Frustrating spins 5/2 on a doubly bridged pair of triangles

All 6 sites have spin s = 5/2. H = Σ J Sᵢ·Sⱼ over 8 bonds:
J = 1 on 1–2, 1–3, 4–6, 5–6
J = −1 on 2–5, 3–4
J = x on 2–3, 4–5
As x rises from 0, bound the first point x* at which the ground state's total spin changes.

Bounds are rounded outwards (lower ones down, upper ones up), and the intercepts and slopes of the states' lines are rounded up. Percentages come from the printed bounds.

Write H = A + xB. For x ≤ 0, Lieb–Mattis applies to the sublattices {1,6} and {2,3,4,5}, of spins 2×5/2 = 5 and 4×5/2 = 10, so S = 5. Let E be the lowest energy with S = 5, and F that of the other 15 sectors. Certified diagonalization (0.4 s) gives, at x = 0:
S | multiplets | energy ≥ | slope ⟨B⟩ ≤
1 | 315 | −30.921 | −4.324
2 | 475 | −33.483 | −0.906
3 | 575 | −36.050 | 3.035
4 | 609 | −38.622 | 7.500
5 | 581 | −41.199 | 12.500
6 | 505 | −38.036 | 12.500
7 | 405 | −34.384 | 12.500
8 | 300 | −30.234 | 12.500
The 8 sectors left out have energy ≥ −28.364.

Split B into solvable pieces:
  S₂·S₃ ≥ −(5/2)×(5/2 + 1) = −8.75; likewise S₄·S₅
So B ≥ −2×8.75 = −17.5. By Weyl, F ≥ −38.622 − 17.5x while E's state at x = 0 gives E ≤ −41.198 + 12.5x, so x* ≥ 2.576/30 ≥ 0.0858.

E and F are concave, so they lie above their chords and below their states' lines ⟨A⟩ + x⟨B⟩. The spin holds while one of E's lines is under F's chords, and has changed once one of F's lines is under E's chords. A coarse scan first finds the spin changed at x = 1, so start there.
x = 1: E ≥ −28.7 with line −41.189 + 12.49x, and F ≥ −36.026 (S = 0) with line −28.094 − 7.931x.
  −41.198 + 12.5x minus F's chord is −2.576 at 0 and 7.328 at 1, so x* ≥ 1×2.576/9.904 ≥ 0.26.
  S = 4's line from x = 0, −38.621 + 7.5x, minus E's chord is 2.578 at 0 and −2.421 at 1, so x* ≤ 1×2.578/4.999 ≤ 0.516.
x = 0.4: E ≥ −36.199 with line −41.198 + 12.5x, and F ≥ −35.622 (S = 4) with line −38.621 + 7.499x.
  [0, 0.4] is safe: at worst, at 0.4, −36.198 < −35.622.
  −41.198 + 12.5x minus F's chord is −0.576 at 0.4 and 7.328 at 1, so x* ≥ 0.4 + 0.6×0.576/7.904 ≥ 0.443.
x = 0.55: E ≥ −34.324 with line −41.198 + 12.5x, and F ≥ −34.498 (S = 4) with line −38.621 + 7.498x.
  −41.198 + 12.5x minus F's chord is −0.576 at 0.4 and 0.175 at 0.55, so x* ≥ 0.4 + 0.15×0.576/0.751 ≥ 0.5150.
  −38.621 + 7.498x minus E's chord is 0.5772 at 0.4 and −0.1731 at 0.55, so x* ≤ 0.4 + 0.15×0.5772/0.7503 ≤ 0.5154.

So 0.5150 ≤ x* ≤ 0.5154. The width is 0.078% of the lower end, and Weyl's bound reached 17% of that end. To first order in x, S = 4 would cross at (−38.622 + 41.199)/(12.5 − 7.5) ≈ 0.515. Classical spins start to cant near 0.500. Further diagonalization finds a ground state with S = 4 at x = 0.517; S = 0 at x = 1; S = 1 at x = 1.5; S = 3 at x = 2; S = 4 at x = 3; S = 0 at x = 5 and 10.